Partition function of an Ising ferromagnet on the tesseract

Spins σ = ±1 on sites a to p have H = −ΣJσσ′ over 32 bonds.
J = 1: ab, ac, ae, ai, bd, bf, bj, cd, cg, ck, dh, dl, ef, eg, em, fh, fn, gh, go, hp, ij, ik, im, jl, jn, kl, ko, lp, mn, mo, np, op
Bound ln Z at kT = 2.

Bounds are rounded outwards (lower ones down, upper ones up), and the gaps between them come from the printed numbers.

As a trial state, keep only the tree ai, bj, ck, dl, eg, fh, go, hp, ik, jl, kl, ko, mo, np, op. Correlations multiply along it, with t = tanh(1/2) = 0.4621, so the other bonds' J⟨σσ⟩ are: ab via iklj, t⁵; ac via ik, t³; ae via ikog, t⁵; bd via jl, t³; bf via jlkoph, t⁷; cd via kl, t³; cg via ko, t³; dh via lkop, t⁵; ef via goph, t⁵; em via go, t³; fn via hp, t³; gh via op, t³; ij via kl, t³; im via ko, t³; jn via lkop, t⁵; lp via ko, t³; mn via op, t³. Gibbs–Bogoliubov adds (11t³ + 5t⁵ + t⁷)/T to 16 ln 2 + 15 ln cosh(1/2), so ln Z ≥ 13.489. Retuning the tree's correlations gives 16.860, with kl moving most, to 0.999.

If a random tree contains each bond with probability ρ, then H is the mean of tree models with couplings J/ρ, and convexity bounds ln Z from above. With the three trees
ab, ae, ai, ck, dl, fn, gh, go, ik, im, jl, kl, ko, lp, np
ab, bd, bj, cd, ck, dh, dl, ef, eg, fh, hp, ij, mn, mo, np
ac, ai, bf, cd, cg, dh, em, fh, fn, go, ik, jn, lp, mn, op
equally likely, ln Z ≤ 16 ln 2 + (26/3) ln cosh(3/4) + (19/3) ln cosh(3/2) ≤ 18.747. Over all 42,467,328 spanning trees, ρ is the effective resistance: 15/32 on every bond. That gives 18.373.

Any n sites can hold Σρ ≤ n − 1, and within that limit the best ρ evens out |J|/ρ. The densest part is the whole graph, with Σ|J| = 32 for 15 tree bonds. So ln Z ≤ 16 ln 2 + 15 ln cosh(16/15) ≤ 18.373, whatever the signs.

Splitting Z by the relative signs of some spins merges them into one, which feels the sum of their fields. Each line bounds one branch's ln Z with its own best ρ, after any constant ΣJσσ′/T among the merged spins.
a = d: field 2b + 2c + e + h + i + l; 15 ln 2 + 14 ln cosh(8/7) ≤ 18.0492
a = −d: field e − h + i − l; 15 ln 2 + 14 ln cosh(1) ≤ 16.4702
a = d = f: field 3b + 2c + 2e + 2h + i + l + n; 14 ln 2 + ln cosh(3/2) + 12 ln cosh(29/24) ≤ 17.7673
a = d = −f: field b + 2c + i + l − n; 14 ln 2 + 13 ln cosh(1) ≤ 15.3433
a = −d = f: field b + 2e + i − l + n; 14 ln 2 + 13 ln cosh(1) ≤ 15.3433
a = −d = −f: field −b − 2h + i − l − n; 14 ln 2 + 13 ln cosh(1) ≤ 15.3433
a = d = f = j: field 4b + 2c + 2e + 2h + 2i + 2l + 2n; 13 ln 2 + ln cosh(2) + 11 ln cosh(14/11) ≤ 17.542
a = d = f = −j: field 2b + 2c + 2e + 2h; 13 ln 2 + 4 ln cosh(9/8) + ln cosh(1) + 7 ln cosh(13/14) ≤ 14.237
a = d = −f = j: field 2b + 2c + 2i + 2l; 13 ln 2 + 4 ln cosh(9/8) + ln cosh(1) + 7 ln cosh(13/14) ≤ 14.237
a = d = −f = −j: field 2c − 2n; 13 ln 2 + 2 ln cosh(1) + 9 ln cosh(8/9) ≤ 13.046
a = −d = f = j: field 2b + 2e + 2i + 2n; 13 ln 2 + 4 ln cosh(9/8) + ln cosh(1) + 7 ln cosh(13/14) ≤ 14.237
a = −d = f = −j: field 2e − 2l; 13 ln 2 + 2 ln cosh(1) + 9 ln cosh(8/9) ≤ 13.046
a = −d = −f = j: field −2h + 2i; 13 ln 2 + 2 ln cosh(1) + 9 ln cosh(8/9) ≤ 13.046
a = −d = −f = −j: field −2b − 2h − 2l − 2n; 13 ln 2 + 4 ln cosh(9/8) + ln cosh(1) + 7 ln cosh(13/14) ≤ 14.237
The table sums Z over these branches and those of further splits, giving each its own retuned tree for the lower bound. The spins are picked greedily for the upper bound, in an untimed search. Gaps are relative to ln Z − 16 ln 2, which by enumeration is 6.015.
spins merged | ln Z ≥ | ln Z ≤ | gap | time
ad | 16.995 | 18.237 | 21% | 0.2 s
adf | 17.029 | 18.003 | 16% | 0.3 s
adfj | 17.044 | 17.708 | 11% | 0.5 s
adfjg | 17.057 | 17.574 | 8.6% | 0.9 s
adfjgk | 17.072 | 17.369 | 4.9% | 2 s
adfjgkm | 17.088 | 17.229 | 2.3% | 2 s
adfjgkmp | 17.105 | 17.106 | 0.017% | 0.4 s

Of 24 rings of 4 bonds, none is frustrated. Enumeration gives the levels −32 (×2), −24 (×32), −20 (×64), −16 (×424), … and ln Z = 17.105. Bethe's choice ρ = 1 gives 14.934, which the bounds already show to be too low. At other temperatures, without branching, ln Z is bounded as follows.
T | tree ≥ | exact | reweighted ≤
8 | 11.21 | 11.35 | 11.62
4 | 11.61 | 12.20 | 13.13
1 | 32.69 | 32.70 | 32.91
1/2 | 64.69 | 64.69 | 64.70